Sharing the kinetic energy among the terms of the potential 0.5r^(3/2) + r³

In the continuum in three dimensions, H = −∇² + V(r) (ħ = 1, mass ½), with V(r) = 0.5r^(3/2) + r³. Bound the lowest level E for ℓ = 0, ℓ = 1 and ℓ = 3 by splitting H into two one-term problems. Errors, in brackets, are relative to the kinetic energy.

Bounds are rounded outwards (lower ones down, upper ones up), and the scaled levels ε are rounded down. Errors come from the printed numbers.

Give each term a share x of T = −∇². The lowest level of a sum is at least the sum of the lowest levels, which by scaling are 0.5^(4/7) x^(3/7) ε for 0.5r^(3/2) and x^(3/5) ε for r³. Each ε is the level for coefficients of unit size. It depends on λ, where the centrifugal term is (λ² − ¼)/r². Validated node counts bound ε from below. The best shares make ⟨T⟩ equal in the pieces' own ground states. Next, λ²/r² can have its own shares y, so that a piece's kinetic part is proportional to x(−d²/dr² − 1/(4r²)) + yλ²/r², and its own λ is λ√(y/x). The best y make the pieces agree on ⟨1/r²⟩ too. Moments are uncertified, as is a piece's slack, which is its energy in the true state minus its lowest level. Errors are measured from the middle of the true level's interval.

For ℓ = 0, λ = 0.5, and the true level has 3.942533 < E < 3.942534, ⟨T⟩ ≈ 2.22 and ⟨1/r²⟩ ≈ 2.84. With ε = 2.70809 and 3.45056, equal shares give 1.354 + 2.277, or E ≥ 3.63 (14%), and ⟨T⟩ ≈ 1.16 and 2.73. Shares 0.161 and 0.839 give 0.83313 + 3.10561, or E ≥ 3.9387 (0.17%), with ⟨T⟩ ≈ 2.22 and 2.22, and ⟨1/r²⟩ ≈ 3.07 and 2.80. With both kinds of share:
term | x | y | own λ | ε | level | ⟨1/r²⟩ | share of slack
0.5r^(3/2) | 0.15 | 0.187 | 0.55827 | 2.80132 | 0.83607 | 2.84 | 86%
r³ | 0.85 | 0.813 | 0.48900 | 3.42188 | 3.10396 | 2.84 | 14%
This sums to E ≥ 3.9400 (0.11%), so y removes 34% of the error. The radial function exp(−½(r/b)²) has ⟨H⟩ ≈ 1.5/b² + 0.639229b^(3/2) + 2.25676b³. At b = 0.821 that is 2.22538 + 0.47552 + 1.24886, so E ≤ 3.9498 (0.33%). The radial function exp(−½(r/b)^2.2) has ⟨H⟩ ≈ 1.75163/b² + 0.573169b^(3/2) + 1.77431b³. At b = 0.888 that is 2.221347 + 0.479625 + 1.242420, so E ≤ 3.94340 (0.039%).

For ℓ = 1, λ = 1.5, and the true level has 6.892694 < E < 6.892695, ⟨T⟩ ≈ 3.93 and ⟨1/r²⟩ ≈ 1.02. With ε = 4.25082 and 6.19185, equal shares give 2.125 + 4.085, or E ≥ 6.21 (17%), and ⟨T⟩ ≈ 1.82 and 4.90. Shares 0.13 and 0.87 give 1.19321 + 5.69550, or E ≥ 6.8887 (0.10%), with ⟨T⟩ ≈ 3.93 and 3.93, and ⟨1/r²⟩ ≈ 1.07 and 1.01. With both kinds of share:
term | x | y | own λ | ε | level | ⟨1/r²⟩
0.5r^(3/2) | 0.11 | 0.145 | 1.7222 | 4.58022 | 1.19684 | 1.02
r³ | 0.89 | 0.855 | 1.4702 | 6.10675 | 5.69435 | 1.02
This sums to E ≥ 6.8911 (0.041%), so y removes 60% of the error. The radial function r exp(−½(r/b)^2.2) has ⟨H⟩ ≈ 3.023014/b² + 0.835636b^(3/2) + 3.375027b³. At b = 0.877 that is 3.930438 + 0.686304 + 2.276544, so E ≤ 6.89329 (0.015%).

For ℓ = 3, λ = 3.5, and the true level has 13.306527 < E < 13.306528, ⟨T⟩ ≈ 7.68 and ⟨1/r²⟩ ≈ 0.478. With ε = 7.10007 and 12.2734, equal shares give 3.550 + 8.097, or E ≥ 11.64 (22%), and ⟨T⟩ ≈ 3.04 and 9.72. Shares 0.099 and 0.901 give 1.77339 + 11.52922, or E ≥ 13.3026 (0.051%), with ⟨T⟩ ≈ 7.68 and 7.68, and ⟨1/r²⟩ ≈ 0.494 and 0.476. With both kinds of share:
term | x | y | own λ | ε | level | ⟨1/r²⟩
0.5r^(3/2) | 0.078 | 0.106 | 4.0801 | 7.88831 | 1.778895 | 0.477
r³ | 0.922 | 0.894 | 3.4464 | 12.1024 | 11.526834 | 0.478
This sums to E ≥ 13.30572 (0.011%), so y removes 79% of the error. The radial function r³ exp(−½(r/b)^2.2) has ⟨H⟩ ≈ 5.691701/b² + 1.27291b^(3/2) + 7.225917b³. At b = 0.861 that is 7.677782 + 1.016957 + 4.612139, so E ≤ 13.30688 (0.0046%).